One electron in BH₂⁶⁺, with neighbouring nuclei 0.5 bohr apart

Nuclei of charges 5, 1 and 1 are fixed with the last two 0.5 bohr from the first, at 120°. In atomic units and in the continuum, an electron has h = −∇²/2 − Σ Zₖ/rₖ. Bound its lowest level E.

Final and intermediate bounds are rounded outwards (lower ones down, upper ones up), with their coefficients and those of P rounded in the safe direction and distances between nuclei down. Gaps come from the printed bounds.

1. The united atom. With kinetic shares 5/7, 1/7, 1/7, h is an average of atoms of charge 7, so E ≥ −7²/2 = −24.5.

2. One function on each nucleus. With K = (κ² − ∇²)/2, each 1/rₖ is K/κ on e^(−κrₖ) and at most K/(2κ) on its K-orthogonal complement (Coulomb Sturmians). In K's inner product their normalized overlap is S = (1 + κd)e^(−κd) at distance d. So h's nth level is at least −κ²/2 if Σ Zₖ + λₙ ≤ 2κ, where λₙ is the nth largest eigenvalue of SₖₗZₗ.
At κ = 6.06, S is at most 0.1948 (d = 0.5) and 0.0329 (d = 0.5√3), and λ₁ is at most the largest row sum with the weights 1, 0.24, 0.24:
nucleus 1: 5 + 0.48·0.1948 ≤ 5.094
nuclei 2 and 3: 1 + (5·0.1948 + 0.24·0.0329)/0.24 ≤ 5.092
As 7 + 5.094 ≤ 2·6.06, E ≥ −6.06²/2 ≥ −18.37.

3. Sharing between pairs of nuclei. Take a charge 1 from each end of 1–2, 1–3, and share the kinetic energy in proportion to charge. That makes h an average of diatomics h′ with charges 7/2 and 7/2, and of atoms of charge 7 with weight 3/7. Let R be a diatomic's length, and r₁ and r₂ the distances to its ends. Put ξ = (r₁ + r₂)/R, η = (r₂ − r₁)/R, x = η² and ψ = (ξ + c)^σ·e^(−pξ)P(x), with σ = 7R/(2p) − 1. Then h′ψ/ψ + 2p²/R² = (GP/P − f)/(2r₁r₂), where y = 1/(ξ + c),
f = σ[2pc + σ + 1 − 2(p(c² − 1) + cσ)y + (σ − 1)(c² − 1)y²] and GP = (1 − x)(p²P − 2P′ − 4xP″) + 4xP′.
By Barta's inequality, P > 0 and GP ≥ P·max f prove that h′ is at least −2p²/R². P comes from the power series, and a polynomial is nonnegative on [0, 1] if its coefficients' running sums are.
R = 0.5, p = 1.35: σ = 3.5/2.7 − 1 ≈ 0.29630, and c = 0.9 gives f ≤ 1.105 − 0.006y + 0.040y² ≤ 1.113 for 0 < y ≤ 1/1.9. P = 1 + 0.35x + 0.04x² has GP − 1.113P = 0.0095 + 0.045825x + 0.190505x² − 0.0729x³, with running sums 0.0095, 0.055325, 0.24583, 0.17293. So h′ ≥ −2·1.35²/0.5² ≥ −14.58.
Hence E ≥ −(3/7)(49/2) − (4/7)·14.58 = −6591/350 ≥ −18.84.

4. A ball around each nucleus. For any vector field F, −∇² ≥ div F − F². Take F outward, of size Z(1 − x²) with x = r/a, in disjoint balls of radius a, and zero outside. In a ball that leaves the potential −W, with W ≤ Z²(1 − x²)²/2 + 2Zx/a + Σ Zₖ/(dₖ − ax), summed over the other nuclei at distances dₖ. That sum is convex, so it lies below its chord. The resulting quartic is convex for x ≥ 0.6, and below that x² − x⁴/2 ≥ 0.82x². Outside the balls the attraction is harmonic, so it peaks on a surface, where it's below W. Hence E ≥ −max W.
Nucleus 1, a = 0.35: the chord runs from 2/0.5 = 4 to 2/0.15 ≤ 13.34, so
W ≤ 16.5 + 37.92x − 25x² + 25x⁴/2 ≤ max(16.5 + 0.6·37.92 − 0.36·20.5, 41.92) = 41.92.
Nuclei 2 and 3, a = 0.15: the chord runs from 5/0.5 + 1/0.866 ≤ 11.16 to 5/0.35 + 1/0.716 ≤ 15.69, so
W ≤ 11.66 + 17.87x − x² + x⁴/2 ≤ max(11.66 + 0.6·17.87 − 0.36·0.82, 29.03) = 29.03.
So E ≥ −41.92.

5. A trial state. Put e^(−s) at nucleus 1, with s = 5r. Its kinetic energy is (1/2)·5², and its potential is 5·v(s), with v = 1/s − (1/s + 1)e^(−2s).
Charge 5 at the centre: v = 1.
Charge 2 at distance 0.5: s = 2.5 and v ≥ 0.39056.
So E ≤ (1/2)·5² − 5·(5 + 2·0.39056) ≤ −16.40.

Result: −18.37 ≤ E ≤ −16.40. Relative to the trial state's total binding, 16.40, the gaps are 49.4% (united atom), 12.0% (Sturmians), 14.9% (pairs of nuclei) and 156% (balls). The nuclei repel by 10/0.5 + 1/(0.5√3) ≥ 21.15, so the total is at least 2.78, above the −25/2 of separated nuclei.

Second case. Nuclei of charges 5, 1 and 1 are fixed with the last two 1.2 bohr from the first, at 120°.

1. The united atom. As in the last case.

2. A ball around each nucleus.
Nucleus 1, a = 0.84: the chord runs from 2/1.2 ≤ 1.667 to 2/0.36 ≤ 5.556, so
W ≤ 14.167 + 15.80x − 25x² + 25x⁴/2 ≤ max(14.167 + 15.80²/(4·20.5), 17.467) ≤ 17.47.
Nuclei 2 and 3, a = 0.36: the chord runs from 5/1.2 + 1/2.078 ≤ 4.648 to 5/0.84 + 1/1.718 ≤ 6.535, so
W ≤ 5.148 + 7.443x − x² + x⁴/2 ≤ max(5.148 + 0.6·7.443 − 0.36·0.82, 12.091) ≤ 12.10.
So E ≥ −17.47.

3. A trial state. Put e^(−s) at nucleus 1, with s = 5r. Its kinetic energy is (1/2)·5², and its potential is 5·v(s), with v = 1/s − (1/s + 1)e^(−2s).
Charge 5 at the centre: v = 1.
Charge 2 at distance 1.2: s = 6 and v ≥ 0.16665.
So E ≤ (1/2)·5² − 5·(5 + 2·0.16665) ≤ −14.16.

Result: −17.47 ≤ E ≤ −14.16. Relative to the trial state's total binding, 14.16, the gaps are 73.0% (united atom) and 23.4% (balls). The nuclei repel by 10/1.2 + 1/(1.2√3) ≥ 8.81, so the total is at least −8.66, above the −25/2 of separated nuclei.

Third case. Nuclei of charges 5, 1 and 1 are fixed with the last two 3 bohr from the first, at 120°.

1. The united atom. As in the last case.

2. A ball around each nucleus.
Nucleus 1, a = 2.1: the chord runs from 2/3 ≤ 0.6667 to 2/0.9 ≤ 2.223, so
W ≤ 13.1667 + 6.319x − 25x² + 25x⁴/2 ≤ max(13.1667 + 6.319²/(4·20.5), 6.9857) ≤ 13.66.
Nuclei 2 and 3, a = 0.9: the chord runs from 5/3 + 1/5.196 ≤ 1.860 to 5/2.1 + 1/4.296 ≤ 2.614, so
W ≤ 2.36 + 2.977x − x² + x⁴/2 ≤ max(2.36 + 0.6·2.977 − 0.36·0.82, 4.837) ≤ 4.84.
So E ≥ −13.66.

3. A trial state. Put e^(−s) at nucleus 1, with s = 5r. Its kinetic energy is (1/2)·5², and its potential is 5·v(s), with v = 1/s − (1/s + 1)e^(−2s).
Charge 5 at the centre: v = 1.
Charge 2 at distance 3: s = 15 and v ≥ 0.066666.
So E ≤ (1/2)·5² − 5·(5 + 2·0.066666) ≤ −13.16.

Result: −13.66 ≤ E ≤ −13.16. Relative to the trial state's total binding, 13.16, the gaps are 86.2% (united atom) and 3.8% (balls). The nuclei repel by 10/3 + 1/(3√3) ≥ 3.52, so the total is at least −10.14, above the −25/2 of separated nuclei.